The order of the low levels of two electrons on three charges 3/2 (isosceles triangle with apex angle 120°, R = 1 bohr)

Two electrons move in the continuum around fixed point charges: X(1) and X(3) are each a distance R from X(2), at an angle of 120°, where R = 1. In atomic units Ĥ = h₁ + h₂ + 1/r₁₂, with h = −∇²/2 − (3/2)/r_X(1) − (3/2)/r_X(2) − (3/2)/r_X(3). Energies omit the Coulomb energy among the centres, 2·(9/4)/1 + (9/4)/1.732 ≈ 5.799. The point group is C2v, with X(1) at (0, 0.87, −0.17), X(2) at (0, 0, 0.33) and X(3) at (0, −0.87, −0.17). Levels are numbered 1¹A₁, 2¹A₁, … in each sector. How much of their order can be proved?

Bounds are rounded outwards (lower ones down, upper ones up). Gaps come from the printed numbers.

The states of h below −0.48 are counted by the eigenvalues above 1 of its Birman–Schwinger kernel. Expanding that in 1518 Sturmians, with a bound on the rest, shows that eigenvalue number 31 is at most 0.962, so there are only 30: 13×a₁ + 7×b₂ + 7×b₁ + 3×a₂. Gaussian orbitals |i⟩ approximate those, and 6×a₁ + 3×b₂ + a₂ + 3×b₁ more allow for correlation. Bounds on their residuals prove h ≥ Σ eᵢ|i⟩⟨i| − 0.48(1 − P), where P projects on all 43. These are the main ones used below, with their radius about the centre of charge, their mean inverse distance from each kind of centre (which shows where they sit) and their e:

orbital | √⟨r²⟩ | ⟨1/r_X(1)⟩ | ⟨1/r_X(2)⟩ | e
1a₁ | 0.891 | 1.14 | 1.66 | −4.154
1b₂ | 1.27 | 1.25 | 0.91 | −2.836
2a₁ | 1.48 | 0.80 | 1.04 | −2.113
1b₁ | 1.65 | 0.67 | 0.77 | −1.893
3a₁ | 2.2 | 0.58 | 0.73 | −1.601
4a₁ | 2.2 | 0.65 | 0.55 | −1.305
2b₂ | 2.6 | 0.52 | 0.50 | −1.172
1a₂ | 2.5 | 0.50 | 0.48 | −1.133
3b₂ | 2.9 | 0.48 | 0.44 | −1.129

Without repulsion a configuration has its bare energy, the sum of its e. A state with an electron outside P is only known to lie above −4.154 − 0.48 = −4.634, a ceiling on every bound from these orbitals. Bazley's projection restores part of the repulsion: by Cauchy–Schwarz, 1/r₁₂ is at least the operator that is (Q r₁₂ Q)⁻¹ on a set Q of configurations and 0 elsewhere, so that replacement lowers every level. Here Q holds all 1849 products, and the true Ĥ in the same space gives upper bounds (15 s). Each gap is relative to the level's distance below the one-electron ion at −4.151.

level | leading configuration (uncertified) | its bare energy | lower | upper | gap
1¹A₁ | (1a₁)² 97% | −4.154 − 4.154 = −8.308 | −7.298 | −7.246 | 1.7%
1³B₂ | 1a₁ 1b₂ 99% | −4.154 − 2.836 = −6.990 | −6.334 | −6.320 | 0.65%
1¹B₂ | 1a₁ 1b₂ 95% | −4.154 − 2.836 = −6.990 | −6.021 | −5.963 | 3.2%
1³A₁ | 1a₁ 2a₁ 97% | −4.154 − 2.113 = −6.267 | −5.631 | −5.618 | 0.89%
2¹A₁ | 1a₁ 2a₁ 89% | −4.154 − 2.113 = −6.267 | −5.482 | −5.444 | 2.9%
1³B₁ | 1a₁ 1b₁ 97% | −4.154 − 1.893 = −6.047 | −5.451 | −5.439 | 0.93%
1¹B₁ | 1a₁ 1b₁ 92% | −4.154 − 1.893 = −6.047 | −5.361 | −5.335 | 2.2%
2³A₁ | 1a₁ 3a₁ 95% | −4.154 − 1.601 = −5.755 | −5.262 | −5.254 | 0.73%
3¹A₁ | 1a₁ 3a₁ 86% | −4.154 − 1.601 = −5.755 | −5.195 | −5.168 | 2.7%
4¹A₁ | 1a₁ 4a₁ 62% | −4.154 − 1.305 = −5.459 | −5.028 | −5.012 | 1.9%
3³A₁ | 1a₁ 4a₁ 90% | −4.154 − 1.305 = −5.459 | −4.972 | −4.959 | 1.6%
2³B₂ | 1a₁ 3b₂ 55% | −4.154 − 1.129 = −5.283 | −4.928 | −4.917 | 1.4%
2¹B₂ | 1a₁ 2b₂ 65% | −4.154 − 1.172 = −5.326 | −4.908 | −4.889 | 2.6%
3³B₂ | 1a₁ 2b₂ 53% | −4.154 − 1.172 = −5.326 | −4.876 | −4.863 | 1.8%
3¹B₂ | 1a₁ 3b₂ 64% | −4.154 − 1.129 = −5.283 | −4.870 | −4.853 | 2.4%
1³A₂ | 1a₁ 1a₂ 91% | −4.154 − 1.133 = −5.287 | −4.864 | −4.850 | 2.0%
1¹A₂ | 1a₁ 1a₂ 90% | −4.154 − 1.133 = −5.287 | −4.862 | −4.847 | 2.2%

The same calculation puts every other level at −4.819 or above, so exactly 9·1 + 8·3 = 33 states lie lower, counting each level's spin and spatial degeneracy. The proved order is 1¹A₁ < 1³B₂ < 1¹B₂ < 1³A₁ < {2¹A₁, 1³B₁} < 1¹B₁ < 2³A₁ < 3¹A₁ < 4¹A₁ < 3³A₁ < 2³B₂ < 2¹B₂ < {3³B₂, 3¹B₂, 1³A₂, 1¹A₂}, with chains of overlapping enclosures in braces. Within braces, 3³B₂ lies below 1¹A₂. Repulsion puts 2³B₂ below 3³B₂, although 1a₁ 3b₂ starts 0.043 above 1a₁ 2b₂.

Separate Temple–Lehmann bounds with correlated Gaussians, listed only where they beat Bazley's and at least halve the gap, narrow 1¹A₁ to [−7.25091798, −7.25091235], 1³B₂ to [−6.32149405, −6.32148413], 1¹B₂ to [−5.9689458, −5.9689281], 2¹A₁ to [−5.4512, −5.4492] and 3¹A₁ to [−5.1753, −5.1727].

Where one configuration makes up at least half of both a triplet and a singlet of the same symmetry, the best of these enclosures test Hund's rule. The means are those of the pure configuration in each spin:

configuration | levels | ⟨r₁₂⟩ | ⟨1/r₁₂⟩ | singlet − triplet | lower level
1a₁ 1b₂ | 1³B₂, 1¹B₂ | 1.68, 1.18 | 0.685, 1.12 | [0.35253833, 0.35256595] | triplet
1a₁ 2a₁ | 1³A₁, 2¹A₁ | 1.73, 1.45 | 0.676, 0.943 | [0.1668, 0.1818] | triplet
1a₁ 1b₁ | 1³B₁, 1¹B₁ | 1.84, 1.62 | 0.637, 0.800 | [0.078, 0.116] | triplet
1a₁ 3a₁ | 2³A₁, 3¹A₁ | 2.19, 2.12 | 0.535, 0.675 | [0.0787, 0.0893] | triplet
1a₁ 4a₁ | 3³A₁, 4¹A₁ | 2.24, 2.22 | 0.532, 0.587 | [−0.069, −0.040] | singlet
1a₁ 3b₂ | 2³B₂, 3¹B₂ | 2.90, 2.88 | 0.414, 0.461 | [0.047, 0.075] | triplet
1a₁ 2b₂ | 3³B₂, 2¹B₂ | 2.50, 2.49 | 0.476, 0.507 | [−0.045, −0.013] | singlet
1a₁ 1a₂ | 1³A₂, 1¹A₂ | 2.49, 2.48 | 0.474, 0.498 | [−0.012, 0.017] | undecided